Anticommuting sets for a compass model in a field on an open chain of five sites

Each site has a spin ½ with Pauli matrices X, Y, Z, and a string is a product of these. Enclose the lowest eigenvalue E₀ of
  (a) H = 2X₁X₂ + 2Z₂Z₃ + 2X₃X₄ + 2Z₄Z₅ − Y₁ − Y₂ − 2Y₃ − Y₄ − Y₅
  (b) H = −3X₁X₂ − 3Z₂Z₃ − 3X₃X₄ − 3Z₄Z₅ − 2X₁ − X₂ − 2X₃ − X₄ − 2X₅

Bounds are rounded outwards (lower ones down, upper ones up). Percentages come from the rounded numbers as printed.

(a) Giving each term its own lowest eigenvalue, E₀ ≥ −14. These terms anticommute:
  X₁X₂ with Z₂Z₃, Y₁, Y₂
  Z₂Z₃ with X₃X₄, Y₂, Y₃
  X₃X₄ with Z₄Z₅, Y₃, Y₄
  Z₄Z₅ with Y₄, Y₅
A sum Σ aP of mutually anticommuting strings squares to Σ a², so it is at least −√(Σ a²). Splitting the terms into such groups,
  2X₁X₂ − Y₂ ≥ −√(4 + 1) = −√5
  2Z₂Z₃ − 2Y₃ + 2X₃X₄ ≥ −√(4 + 4 + 4) = −2√3
  2Z₄Z₅ − Y₅ ≥ −√(4 + 1) = −√5
  −Y₁ − Y₄ ≥ −2 (term by term)
and E₀ ≥ −2 − 2√3 − 2√5 ≥ −9.9363.

Putting a = ⟨P⟩ gives Σ⟨P⟩² ≤ 1 on any such set. These inequalities can be added with weights, even where the sets overlap. The weighted sets
  3 × {X₁X₂, Y₁}
  4 × {X₁X₂, Z₂Z₃, Y₂}
  6 × {Z₂Z₃, X₃X₄, Y₃}
  4 × {X₃X₄, Z₄Z₅, Y₄}
  3 × {Z₄Z₅, Y₅}
add up to 7⟨X₁X₂⟩² + 10⟨Z₂Z₃⟩² + 10⟨X₃X₄⟩² + 7⟨Z₄Z₅⟩² + 3⟨Y₁⟩² + 4⟨Y₂⟩² + 6⟨Y₃⟩² + 4⟨Y₄⟩² + 3⟨Y₅⟩² ≤ 20. By Cauchy–Schwarz, with each squared coupling divided by its coefficient in that sum,
  ⟨H⟩² ≤ 20·(4/7 + 4/10 + 4/10 + 4/7 + 1/3 + 1/4 + 4/6 + 1/4 + 1/3) = 1586/21,
so E₀ ≥ −8.6905.

For an upper bound, start from the state with Y₁ = Y₂ = Y₃ = Y₄ = Y₅ = 1. With c = cos θ and s = sin θ, U = exp(iθG/2) has U†PU = cP + i·sPG if P anticommutes with G. Apply U in turn for
  G = Z₄X₅, c₁ = 21/29, s₁ = 20/29
  G = X₁Z₂, c₂ = 21/29, s₂ = −20/29
  G = Z₂X₃, c₃ = 15/17, s₃ = 8/17
  G = Z₃X₄, c₄ = 12/13, s₄ = −5/13
Only products of the fixed strings have nonzero means in the starting state, so ⟨X₁X₂⟩ = s₂c₃ = −300/493, ⟨Z₂Z₃⟩ = −s₃ = −8/17, ⟨X₃X₄⟩ = c₃s₄ = −75/221, ⟨Z₄Z₅⟩ = −s₁c₄ = −240/377, ⟨Y₁⟩ = c₂ = 21/29, ⟨Y₂⟩ = c₂c₃ = 315/493, ⟨Y₃⟩ = c₃c₄ = 180/221, ⟨Y₄⟩ = c₁c₄ = 252/377, ⟨Y₅⟩ = c₁ = 21/29. This gives ⟨H⟩ = 2·(−300/493) + 2·(−8/17) + 2·(−75/221) + 2·(−240/377) − 21/29 − 315/493 − 2·(180/221) − 252/377 − 21/29 ≤ −8.4947.

Hence −8.6905 ≤ E₀ ≤ −8.4947, a gap of 2.3% of the trial energy's depth below the spectrum's mean (at 0). Numerically (uncertified) E₀ ≈ −8.5697, so the lower bound has 62% of the slack. In the numerical ground state the sets have Σ⟨P⟩² ≈ 0.96, 0.99, 0.98, 0.99, 0.96. Equality in the bound would need, among other things, ⟨Z₂Z₃⟩ ≈ −0.46, ⟨X₃X₄⟩ ≈ −0.46 and ⟨X₁X₂⟩ ≈ −0.66, where that state has −0.41, −0.41 and −0.63.

(b) Term by term, E₀ ≥ −20. These terms anticommute:
  X₁X₂ with Z₂Z₃
  Z₂Z₃ with X₃X₄, X₂, X₃
  X₃X₄ with Z₄Z₅
  Z₄Z₅ with X₄, X₅
Grouping the terms,
  −3X₁X₂ − 3Z₂Z₃ ≥ −√(9 + 9) = −3√2
  −3X₃X₄ − 3Z₄Z₅ ≥ −√(9 + 9) = −3√2
  −2X₁ − X₂ − 2X₃ − X₄ − 2X₅ ≥ −8 (term by term)
and E₀ ≥ −8 − 6√2 ≥ −16.4853.

The weighted sets
  2 × {X₁}
  3 × {X₁X₂, Z₂Z₃}
  1 × {Z₂Z₃, X₂}
  2 × {Z₂Z₃, X₃}
  3 × {X₃X₄, Z₄Z₅}
  1 × {Z₄Z₅, X₄}
  2 × {Z₄Z₅, X₅}
add up to 3⟨X₁X₂⟩² + 6⟨Z₂Z₃⟩² + 3⟨X₃X₄⟩² + 6⟨Z₄Z₅⟩² + 2⟨X₁⟩² + ⟨X₂⟩² + 2⟨X₃⟩² + ⟨X₄⟩² + 2⟨X₅⟩² ≤ 14. By Cauchy–Schwarz,
  ⟨H⟩² ≤ 14·(9/3 + 9/6 + 9/3 + 9/6 + 4/2 + 1 + 4/2 + 1 + 4/2) = 238,
so E₀ ≥ −√238 ≥ −15.4273.

For an upper bound, take these blocks side by side (unnormalized, with Z = 1 on ↑):
  3|↑↑↑⟩ + 2|↑↑↓⟩ + 2|↑↓↑⟩ + 3|↑↓↓⟩ + 3|↓↑↑⟩ + 2|↓↑↓⟩ + 2|↓↓↑⟩ + 3|↓↓↓⟩ on sites 1, 2 and 3, with ⟨X₁⟩ = 1, ⟨X₂⟩ = ⟨X₃⟩ = ⟨X₁X₂⟩ = 12/13, ⟨Z₂Z₃⟩ = 5/13
  5|↑↑⟩ + 3|↑↓⟩ + 3|↓↑⟩ + 5|↓↓⟩ on sites 4 and 5, with ⟨X₄⟩ = ⟨X₅⟩ = 15/17, ⟨Z₄Z₅⟩ = 8/17
A term's mean is the product of its parts' means in the blocks. This gives ⟨H⟩ = −3·(12/13) − 3·(5/13) − 3·(12/13)·(15/17) − 3·(8/17) − 2 − 12/13 − 2·(12/13) − 15/17 − 2·(15/17) = −3358/221 ≤ −15.1945.

Hence −15.4273 ≤ E₀ ≤ −15.1945, a gap of 1.5% of the trial energy's depth below the spectrum's mean (at 0). Numerically E₀ ≈ −15.2219, so the lower bound has 88% of the slack. In the ground state the sets have Σ⟨P⟩² ≈ 1.00, 1.00, 1.00, 1.00, 0.92, 1.00, 1.00. Equality in the bound would need, among other things, ⟨Z₂Z₃⟩ ≈ 0.45, ⟨X₃X₄⟩ ≈ 0.91 and ⟨X₅⟩ ≈ 0.91, where that state has 0.33, 0.84 and 0.89.